A static Holstein distortion of the spinless t–V model on the two-leg ladder at n = 1/2

Spinless fermions move on an infinite one-dimensional lattice with sites A, B, C and D in each cell. Each cell's bonds, with the far end's cell offset in brackets, are of two types:
  α (legs): A–C, B–D, C–A(1), D–B(1), with t = 1
  β (rungs): A–B, C–D, with t = 2
Each site has three bonds.

  H = Σ_bonds [−t T_ij + V q_i q_j],

with T_ij = c†_i c_j + h.c. and q_i = n_i − ½. Here V = 1. There are n = 1/2 fermions per site, or 2 per cell, and e is the ground-state energy per site. A static distortion adds u n_i to H on A and D, and subtracts it on B and C, at an elastic cost Ku² per site, with |u| ≤ 4. For which K does the minimum of Φ = e(u) + Ku² provably lie at u ≠ 0, and where?

Bounds on e, Φ and |u| are rounded outwards (lower ones down, upper ones up), and the limits on K down. Gaps come from the printed numbers.

Lower bounds come from Anderson's argument. In a symmetry-averaged state equivalent terms have equal means, so one cell of H − μ Σ q_i has the same mean as any cluster operator h with the same total coefficient for each type of term. That mean is at least the lowest level of h over all particle numbers. All sites are equivalent. At u ≠ 0 only the symmetries that keep the distortion count, so some types split. The coefficients are optimized on the sites A0 B0 C0 D0 A1 B1, and then on A0 B0 C0 D0 A1 B1 C1 D1 A2 B2 C2 D2 A3, in 6 s a point. Sites are named by position, so B1 is site B of cell 1. Upper bounds are from matrix-product states of bond dimension up to 56. The gap between the two is given relative to the energy 1.1424 that the undistorted trial state gains over uncorrelated sites, filled at random. At u = 0 these have energy 0.

At u = 0, with sites numbered from 1 as listed, the coefficients on six sites round to
  h = −4(T_13 + T_24 + T_35 + T_46)/4 − 1.77(T_12 + T_56)/2 − 2.23 T_34 + 4(q_1 q_3 + q_2 q_4 + q_3 q_5 + q_4 q_6)/4 + 0.04(q_1 q_2 + q_5 q_6)/2 + 1.96 q_3 q_4.
With 0, 1, 2, … fermions the lowest levels are about 1.50, −3.30, −4.31, −4.594, −4.31, −3.30, 1.50. The proved minimum gives e ≥ −4.5936/4 = −1.1484. A separate certificate, not shown, has less rounded coefficients, and its own minimum over all particle numbers gives −1.1483.

At u = 2, the coefficients on six sites, at μ = 0, round to
  h = −2(T_13 + T_35)/2 − 2(T_24 + T_46)/2 − 0.8(T_12 + T_56)/2 − 3.2 T_34 + 2(q_1 q_3 + q_3 q_5)/2 + 2(q_2 q_4 + q_4 q_6)/2 − 0.35(q_1 q_2 + q_5 q_6)/2 + 2.35 q_3 q_4 + 0.03(q_1 + q_5)/2 + 3.97 q_4 − 0.03(q_2 + q_6)/2 − 3.97 q_3.
The levels are about 1.50, −6.06, −6.70, −7.191, −6.70, −6.06, 1.50. The proved minimum gives e ≥ −7.1908/4 = −1.7977.

The table's other lower bounds, including all those on 13 sites, come from separate certificates that are not shown. Unless stated otherwise, what follows uses the better lower bound in each row.
u | lower bound, 6 sites | lower bound, 13 sites | upper bound | gap
0 | −1.1483 | −1.1433 | −1.1424 | 0.079%
0.25 | −1.2075 | −1.1814 | – | –
0.5 | −1.2757 | −1.2460 | −1.2451 | 0.079%
1 | −1.4308 | −1.4046 | −1.4040 | 0.053%
1.5 | −1.6065 | −1.5859 | −1.5855 | 0.035%
2 | −1.7977 | −1.7820 | −1.7817 | 0.026%
2.5 | −2.0006 | −1.9886 | −1.9883 | 0.026%
3 | −2.2122 | −2.2029 | −2.2028 | 0.0088%
4 | −2.6539 | −2.6483 | – | –

The lattice distorts if some trial state has Φ below the lower bound at u = 0:
  u = 0.5: (−1.1433 + 1.2451)/0.5² proves it for K < 0.407
  u = 1: (−1.1433 + 1.4040)/1² proves it for K < 0.260
  u = 1.5: (−1.1433 + 1.5855)/1.5² proves it for K < 0.196
  u = 2: (−1.1433 + 1.7817)/2² proves it for K < 0.159
  u = 2.5: (−1.1433 + 1.9883)/2.5² proves it for K < 0.135
  u = 3: (−1.1433 + 2.2028)/3² proves it for K < 0.117
So u ≠ 0 for every K < 0.407. The bound from six sites would reach K < 0.387. If the trial energy at u = 0 were exact, the limit would be 0.410.

A symmetry reverses u, and e is concave in u since H is linear in it. So between grid points e lies above the chords of the lower bounds. At K = 0.33 the best trial state has Φ ≤ −1.2451 + 0.33 × 0.5² ≤ −1.1626.
range of u | slope of the chord | Φ is at least | verdict
0 to 0.25 | −0.1524 | −1.1609 | excluded
0.25 to 0.5 | −0.2584 | −1.1674 | possible
0.5 to 1 | −0.3172 | −1.1635 | possible
1 to 1.5 | −0.3626 | −1.0746 | excluded
1.5 to 2 | −0.3922 | −0.8434 | excluded
2 to 2.5 | −0.4132 | −0.4620 | excluded
2.5 to 3 | −0.4286 | 0.0739 | excluded
3 to 4 | −0.4454 | 0.7671 | excluded
Solving for the crossings, and rounding outwards, leaves 0.27 ≤ |u| ≤ 0.54.

At K = 0.22, u = 0.5 gives Φ ≤ −1.1901, which leaves 0.47 ≤ |u| ≤ 0.96. At K = 0.7, u = 0 gives Φ ≤ −1.1424, which leaves |u| ≤ 0.23. At K = 2, u = 0 gives Φ ≤ −1.1424, which leaves |u| ≤ 0.09.